Which excitation classes a density-matrix bound needs: methanethiol (CH₃SH), (8e, 8o)

The model geometry is Cs, with these bond lengths in Å: C–S 1.81; C–H1, C–H3 1.09; C–H2 1.09; S–H4 1.35. Angles: H2–C–S 106°, H1–C–S 112°, H4–S–C 97°. Dihedrals: H1–C–S–H4 62°, H2–C–S–H4 180°. H is the Coulomb Hamiltonian of 8 electrons in the 8 natural orbitals of a ¹A′ CASSCF/cc-pVDZ solution, with 9 inner orbitals (7 a′, 2 a″) kept full. This finite model is defined by its integrals in double precision, and its lower bounds say nothing about the continuum.

Orbitals (Cs labels; main atomic weights):
1 (a′): σ(C–H); C 2s 48%, H1/H3 1s 29%
2 (a′): σ(C–H2); C 2p 56%, H2 1s 27%
3 (a″): σ(C–H1, C–H3); C 2p 55%, H1/H3 1s 44%
4 (a′): σ(C–S); S 3p 49%, C 2p 42%
5 (a′): σ*(C–S); S 3p 39%, C 2p 29%
6 (a′): σ*(C–H2); C 2p 36%, H2 1s 34%, non-valence 12%
7 (a″): σ*(C–H1, C–H3); H1/H3 1s 51%, C 2p 36%, non-valence 12%
8 (a′): σ*(C–H); H1/H3 1s 33%, C 2s 29%, H2 1s 17%

The determinant Φ with occupations |22220000⟩ lies at −437.7244 hartree. E is H's lowest singlet eigenvalue, in millihartree (mEh) from there, and −E will be called the correlation energy. If operators are sorted by whether each index is filled or empty in Φ, which classes tighten the lower bound?

Energy bounds are rounded outwards (lower ones down, upper ones up). The gaps and percentages that follow come from the printed numbers.

⟨H⟩ is linear in the one- and two-electron density matrices (the moments), so its minimum under conditions that every state obeys is a lower bound, here certified in interval arithmetic. The minimizing moments are called the optimum. With annihilators a, occupations n = a†a and their total N, ⟨B†B⟩ ≥ 0 for any linear combination B of monomials aa (D), a†a† (Q) or a†a (G). For aaa (T1) or a†aa (T2), the three-electron terms cancel in ⟨B†B + BB†⟩ ≥ 0. The moments are spin-invariant, and obey the sum rules ⟨X(N − 8)⟩ = ⟨XS_z⟩ = 0 for X = 1 or a†a.

Full CI (924 ¹A′ functions) gives a state Ψ with the leading weights |22220000⟩ 0.957, |22202000⟩ 0.0080, |22020020⟩ 0.0038, |11220101⟩ 0.0038, |20220200⟩ 0.0038, |12120011⟩ 0.0037 and occupations 1.984, 1.978, 1.978, 1.974, 0.026, 0.021, 0.021, 0.019. Ψ proves E ≤ −84.977 and is numerically exact, so a lower bound's gap to that is its own slack. DQG gives E ≥ −96.29 in 0.3 s, a gap of 11.313 mEh, or 13% of the correlation energy.

Write o for an annihilator on the filled orbitals 1, 2, 3 and 4, and v for one on the empty 5, 6, 7 and 8. The column Φ has ⟨B†B⟩, or ⟨B†B + BB†⟩, in Φ for a monomial B on distinct spin orbitals. Moments are uncertified. Barring one class of monomials from the B of DQG gives:
class | monomials | Φ | E ≥ without it | factor on the gap
oo (D) | C(8,2) = 28 | 1 | −98.51 | ×1.20
ov (D) | 8×8 = 64 | 0 | −96.50 | ×1.02
vv (D) | C(8,2) = 28 | 0 | −98.53 | ×1.20
o†o† (Q) | C(8,2) = 28 | 0 | −98.87 | ×1.23
o†v† (Q) | 8×8 = 64 | 0 | −96.33 | ×1.00
v†v† (Q) | C(8,2) = 28 | 1 | −98.81 | ×1.22
o†o (G) | 8×8 = 64 | 0 | −105.5 | ×1.81
o†v (G) | 8×8 = 64 | 0 | −508 | ×37.4
v†o (G) | 8×8 = 64 | 1 | −505 | ×37.1
v†v (G) | 8×8 = 64 | 0 | −107.7 | ×2.01

Without vv, the optimum violates D, for example on orbitals 4 [σ(C–S)], 5 [σ*(C–S)] and 7 [σ*(C–H1, C–H3)]. Take B₁ = a₄↓a₄↑, B₂ = a₅↓a₅↑ and B₃ = a₇↓a₇↑.
rounded mean of | Ψ | optimum
B₁†B₁ = n₄↑n₄↓ | 0.9833 | 0.9836
B₂†B₂ = n₅↑n₅↓ | 0.0091 | 0.0110
B₃†B₃ = n₇↑n₇↓ | 0.0046 | 0.0054
B₁†B₂ = a†₄↑a†₄↓a₅↓a₅↑ | −0.0902 | −0.1036
B₁†B₃ = a†₄↑a†₄↓a₇↓a₇↑ | −0.0045 | −0.0140
B₂†B₃ = a†₅↑a†₅↓a₇↓a₇↑ | 0.0013 | −0.0030
For B = B₁ + 7B₂ + 4B₃, the last column gives ⟨B†B⟩ = 0.9836 + 49×0.0110 + 16×0.0054 − 14×0.1036 − 8×0.0140 − 56×0.0030 = −0.1214, against 0.2768 in Ψ.

Without o†o†, the optimum violates Q, for example on orbitals 3 [σ(C–H1, C–H3)], 4 [σ(C–S)] and 5 [σ*(C–S)]. Take B₁ = a†₅↑a†₅↓, B₂ = a†₄↑a†₄↓ and B₃ = a†₃↑a†₃↓.
rounded mean of | Ψ | optimum
B₁†B₁ = (1−n₅↑)(1−n₅↓) = 1 − n₅↑ − n₅↓ + n₅↑n₅↓ | 0.9834 | 0.9838
B₂†B₂ = (1−n₄↑)(1−n₄↓) = 1 − n₄↑ − n₄↓ + n₄↑n₄↓ | 0.0089 | 0.0097
B₃†B₃ = (1−n₃↑)(1−n₃↓) = 1 − n₃↑ − n₃↓ + n₃↑n₃↓ | 0.0055 | 0.0062
B₁†B₂ = a₅↓a₅↑a†₄↑a†₄↓ = a†₄↑a†₄↓a₅↓a₅↑ | −0.0902 | −0.1030
B₁†B₃ = a₅↓a₅↑a†₃↑a†₃↓ = a†₃↑a†₃↓a₅↓a₅↑ | −0.0085 | −0.0161
B₂†B₃ = a₄↓a₄↑a†₃↑a†₃↓ = a†₃↑a†₃↓a₄↓a₄↑ | 0.0010 | −0.0056
For B = B₁ + 6B₂ + 4B₃, the last column gives ⟨B†B⟩ = 0.9838 + 36×0.0097 + 16×0.0062 − 12×0.1030 − 8×0.0161 − 48×0.0056 = −0.2014, against 0.2894 in Ψ.

Without o†v, the optimum violates G, for example on orbitals 2 [σ(C–H2)], 3 [σ(C–H1, C–H3)], 6 [σ*(C–H2)] and 7 [σ*(C–H1, C–H3)]. Take B₁ = a†₇↑a₃↑, B₂ = a†₆↓a₂↓ and B₃ = a†₂↑a₆↑.
rounded mean of | Ψ | optimum
B₁†B₁ = n₃↑(1−n₇↑) = n₃↑ − n₃↑n₇↑ | 0.987 | 0.934
B₂†B₂ = n₂↓(1−n₆↓) = n₂↓ − n₂↓n₆↓ | 0.987 | 0.934
B₃†B₃ = (1−n₂↑)n₆↑ = n₆↑ − n₂↑n₆↑ | 0.008 | 0.066
B₁†B₂ = a†₃↑a₇↑a†₆↓a₂↓ = −a†₃↑a†₆↓a₇↑a₂↓ | −0.004 | −0.001
B₁†B₃ = a†₃↑a₇↑a†₂↑a₆↑ = a†₂↑a†₃↑a₇↑a₆↑ | 0.016 | 0.245
B₂†B₃ = a†₂↓a₆↓a†₂↑a₆↑ = a†₂↑a†₂↓a₆↓a₆↑ | −0.062 | −0.245
For B = B₁ − B₂ − 3B₃, the last column gives ⟨B†B⟩ = 0.934 + 0.934 + 9×0.066 + 2×0.001 − 6×0.245 − 6×0.245 = −0.476, against 1.586 in Ψ.

Now add one three-index class to DQG. An eigenvalue is the least value of a condition's mean square over B with coefficients of norm 1, here at the DQG optimum (– if above −10⁻⁵).
class | monomials | Φ | eigenvalue | E ≥ | gap closed
ooo (T1) | C(8,3) = 56 | 1 | – | −96.29 | 0%
oov (T1) | C(8,2)×8 = 224 | 0 | −0.0042 | −92.31 | 35%
ovv (T1) | 8×C(8,2) = 224 | 0 | −0.0048 | −92.03 | 38%
vvv (T1) | C(8,3) = 56 | 1 | – | −96.29 | 0%
o†oo (T2) | 8×C(8,2) = 224 | 0 | −0.0011 | −96.23 | 0.5%
o†ov (T2) | 8×8×8 = 512 | 0 | −0.0040 | −91.64 | 41%
o†vv (T2) | 8×C(8,2) = 224 | 1 | – | −96.29 | 0%
v†oo (T2) | 8×C(8,2) = 224 | 1 | – | −96.29 | 0%
v†ov (T2) | 8×8×8 = 512 | 0 | −0.0036 | −91.76 | 40%
v†vv (T2) | 8×C(8,2) = 224 | 0 | −0.00026 | −96.28 | 0.1%

Within o†ov, the DQG optimum violates T2, for example on orbitals 1 [σ(C–H)], 2 [σ(C–H2)], 4 [σ(C–S)], 5 [σ*(C–S)] and 6 [σ*(C–H2)]. Take B₁ = a†₄↓a₅↑a₂↑, B₂ = a†₄↓a₆↑a₁↑ and B₃ = a†₄↓a₆↑a₄↑ (braces are anticommutators).
rounded mean of | Ψ | DQG
{B₁†, B₁} = n₂↑(1−n₄↓)n₅↑ + (1−n₂↑)n₄↓(1−n₅↑) = n₄↓ − n₂↑n₄↓ + n₂↑n₅↑ − n₄↓n₅↑ | 0.0180 | 0.0171
{B₂†, B₂} = n₁↑(1−n₄↓)n₆↑ + (1−n₁↑)n₄↓(1−n₆↑) | 0.0071 | 0.0037
{B₃†, B₃} = n₄↑(1−n₄↓)n₆↑ + (1−n₄↑)n₄↓(1−n₆↑) | 0.0044 | 0.0032
{B₁†, B₂} = [(1−n₄↓) + n₄↓]a†₂↑a†₅↑a₆↑a₁↑ = a†₂↑a†₅↑a₆↑a₁↑ | 0.0021 | 0.0023
{B₁†, B₃} = [(1−n₄↓) + n₄↓]a†₂↑a†₅↑a₆↑a₄↑ = a†₂↑a†₅↑a₆↑a₄↑ | 0.0064 | 0.0073
{B₂†, B₃} = [(1−n₄↓)n₆↑ − n₄↓(1−n₆↑)]a†₁↑a₄↑ = −(n₄↓ − n₆↑)a†₁↑a₄↑ | −0.0008 | −0.0018
For B = B₁ − B₂ − 2B₃, the last column gives ⟨B†B + BB†⟩ = 0.0171 + 0.0037 + 4×0.0032 − 2×0.0023 − 4×0.0073 − 4×0.0018 = −0.0074, against 0.0097 in Ψ. Alone, this 3×3 block gives E ≥ −96.21, closing 0.7% of the gap.

Two classes in the same B also bring their cross terms. The best six of the 21 pairs within T1 or T2:
pair | their separate shares | E ≥ | gap closed
oov with vvv | 35% and 0% | −88.95 | 65%
o†ov with v†oo | 41% and 0% | −88.97 | 65%
ooo with ovv | 0% and 38% | −88.97 | 65%
o†vv with v†ov | 0% and 40% | −89.15 | 63%
o†ov with v†vv | 41% and 0.1% | −89.92 | 56%
o†oo with v†ov | 0.5% and 40% | −89.95 | 56%

Across oov and vvv, the DQG optimum violates T1, for example on orbitals 1 [σ(C–H)], 4 [σ(C–S)], 5 [σ*(C–S)] and 8 [σ*(C–H)]. Take B₁ = a₈↑a₅↓a₅↑, B₂ = a₈↑a₄↓a₄↑ and B₃ = a₅↑a₄↓a₁↑.
rounded mean of | Ψ | DQG
{B₁†, B₁} = n₅↑n₅↓n₈↑ + (1−n₅↑)(1−n₅↓)(1−n₈↑) = 1 − n₅↑ − n₅↓ − n₈↑ + n₅↑n₅↓ + n₅↑n₈↑ + n₅↓n₈↑ | 0.9748 | 0.9821
{B₂†, B₂} = n₄↑n₄↓n₈↑ + (1−n₄↑)(1−n₄↓)(1−n₈↑) | 0.0160 | 0.0117
{B₃†, B₃} = n₁↑n₄↓n₅↑ + (1−n₁↑)(1−n₄↓)(1−n₅↑) | 0.0037 | 0.0026
{B₁†, B₂} = [n₈↑ + (1−n₈↑)]a†₅↑a†₅↓a₄↓a₄↑ = a†₅↑a†₅↓a₄↓a₄↑ | −0.0902 | −0.1035
{B₁†, B₃} = [n₅↑ + (1−n₅↑)]a†₅↓a†₈↑a₄↓a₁↑ = a†₅↓a†₈↑a₄↓a₁↑ | −0.0172 | −0.0170
{B₂†, B₃} = [n₄↓ + (1−n₄↓)]a†₄↑a†₈↑a₅↑a₁↑ = a†₄↑a†₈↑a₅↑a₁↑ | 0.0047 | 0.0049
For B = B₁ + 9B₂ − 7B₃, the last column gives ⟨B†B + BB†⟩ = 0.9821 + 81×0.0117 + 49×0.0026 − 18×0.1035 + 14×0.0170 − 126×0.0049 = −0.1852, against 0.4771 in Ψ. Alone, this 3×3 block gives E ≥ −96.20, closing 0.8% of the gap.

Across o†ov and v†oo, the DQG optimum violates T2, for example on orbitals 1 [σ(C–H)], 4 [σ(C–S)], 5 [σ*(C–S)] and 8 [σ*(C–H)]. Take B₁ = a†₈↓a₄↑a₁↑ and B₂ = a†₁↓a₅↑a₄↑.
rounded mean of | Ψ | DQG
{B₁†, B₁} = n₁↑n₄↑(1−n₈↓) + (1−n₁↑)(1−n₄↑)n₈↓ = n₈↓ + n₁↑n₄↑ − n₁↑n₈↓ − n₄↑n₈↓ | 0.9739 | 0.9808
{B₂†, B₂} = (1−n₁↓)n₄↑n₅↑ + n₁↓(1−n₄↑)(1−n₅↑) | 0.0015 | 0.0002
{B₁†, B₂} = [n₄↑ + (1−n₄↑)]a†₁↑a†₁↓a₈↓a₅↑ = a†₁↑a†₁↓a₈↓a₅↑ | 0.0025 | −0.0384
In the last column the cross term's size exceeds the Cauchy–Schwarz limit √(0.9808×0.0002) = 0.0140. For B = B₁ + 17B₂, ⟨B†B + BB†⟩ = 0.9808 + 289×0.0002 − 34×0.0384 = −0.2670, against 1.4924 in Ψ. Alone, this 2×2 block gives E ≥ −96.20, closing 0.8% of the gap.

From the best pair, classes are added according to the eigenvalue that they expose at the last optimum.
added | eigenvalue | spin-adapted operators | E ≥ | gap over −E | DQG gap closed | seconds
oov, vvv | −0.0078 | 112 | −88.95 | 4.7% | 65% | 0.3
ovv | −0.0020 | 200 | −87.95 | 3.5% | 74% | 0.7
o†ov | −0.00091 | 392 | −87.76 | 3.3% | 75% | 0.9
ooo | −0.00038 | 416 | −87.44 | 2.9% | 78% | 1
v†oo | −0.00021 | 504 | −87.34 | 2.8% | 79% | 1.1
v†vv | −0.00032 | 592 | −86.338 | 1.6% | 88% | 1.7
v†ov | −0.00024 | 784 | −85.764 | 0.93% | 93% | 3.3
o†oo | −0.00014 | 872 | −85.442 | 0.55% | 96% | 4.7
o†vv | −0.00006 | 960 | −85.233 | 0.30% | 98% | 5.6

With 12% of the operators, oov and vvv bring 66% of what all of T1 and T2 bring.